Pair binding on a seven-site cluster with 13 bonds in the repulsive Hubbard model, over a range of U

The seven sites have one orbital each, and the 13 bonds are 1–2–…–7, 1–3, 1–4, 1–5, 2–4, 2–5, 3–5 and 4–7. The Hamiltonian is H = −t Σ hᵢⱼ + U Σ nᵢ↑nᵢ↓, where hᵢⱼ = Σσ (c†ᵢσ cⱼσ + h.c.) hops along a bond. Here t = 1, so energies are in units of t.

E(N) is the lowest energy of this finite model with N electrons, and Δ = E(6) + E(4) − 2E(5) is negative when a pair binds. What is its sign throughout 12 ≤ U ≤ 24?

Lower bounds are rounded down, intervals where Δ's sign is proved are rounded inwards, and those that contain a change of sign outwards. Percentages come from the printed intervals.

The one-electron levels are −4.133, −1.140, 0, 1 (twice), 1.273 and 2, so five free electrons leave an open shell, with one in the orbital at 0. Values on a grid prove nothing in between, but each E is a minimum of functions linear in U, and so is concave. It therefore lies above the chord through any two lower bounds, between their points, and below the straight line ⟨H(U)⟩ of any one trial state, whose slope is that state's number of doubly occupied sites. The lower bounds below come from verified Cholesky factorizations (the numbers of multiplets are 441 for N = 4, 735 for N = 5 and 1225 for N = 6; 1.3 s in all), and the lines from the lowest state at each point, rounded upwards.

U | E(4) ≥ | line above E(4) | E(5) ≥ | line above E(5) | E(6) ≥ | line above E(6)
12 | −7.8258 | −8.6981 + 0.0727U | −5.9532 | −7.2532 + 0.1084U | −4.0383 | −5.5463 + 0.1257U
14 | −7.6955 | −8.513 + 0.0584U | −5.7623 | −6.9398 + 0.0842U | −3.8174 | −5.1754 + 0.0971U
16 | −7.5897 | −8.3563 + 0.048U | −5.6120 | −6.6853 + 0.0671U | −3.6446 | −4.8757 + 0.077U
20 | −7.4284 | −8.1064 + 0.034U | −5.4197 | −6.2025 + 0.0392U | −3.3935 | −4.2742 + 0.0441U
24 | −7.3115 | −7.9166 + 0.0253U | −5.2861 | −5.9701 + 0.0286U | −3.2458 | −3.9882 + 0.031U

The lines above E(5) from U = 12 and 14 meet at U ≈ 12.950, at a height of −5.8494. The rival chord, under the mean of E(4) and E(6), is at −5.8486 there and clears both ends too, so Δ > 0 on that whole interval. Between U = 20 and 24, the chord under the mean of E(4) and E(6) minus the line −6.2025 + 0.0392U above E(5) goes from 0.00755 to −0.01695, which gives Δ > 0 from 20 up to 21.23. Between U = 16 and 14, the chord under E(5) minus the line −6.616 + 0.0625U above the mean of E(4) and E(6) goes from 0.0040 to −0.0213, which gives Δ < 0 from 16 down to 15.69. The points were chosen one at a time, each near the middle of a long stretch that was still open. Using every interval's chords and the lines from its two ends, they decide this much:

point added | proved | share of the range left open
12 and 24 | Δ > 0 on (12, 12.37) and (23.81, 24) | 95%
20 | Δ > 0 on (12, 12.47), (19.71, 21.23) and (22.88, 24) | 74%
16 | Δ > 0 on (12, 12.68), (19.39, 21.23) and (22.88, 24); Δ < 0 on (15.83, 16.27) | 66%
14 | Δ > 0 on (12, 14.31), (19.39, 21.23) and (22.88, 24); Δ < 0 on (15.69, 16.27) | 51%

Δ changes sign somewhere in 14.31 ≤ U ≤ 15.69. Δ changes sign somewhere in 16.27 ≤ U ≤ 19.39. Repulsion alone thus binds a pair here: at U = 16, two copies of the cluster gain at least 0.0080 (in units of t) by holding 4 and 6 electrons instead of 5 each.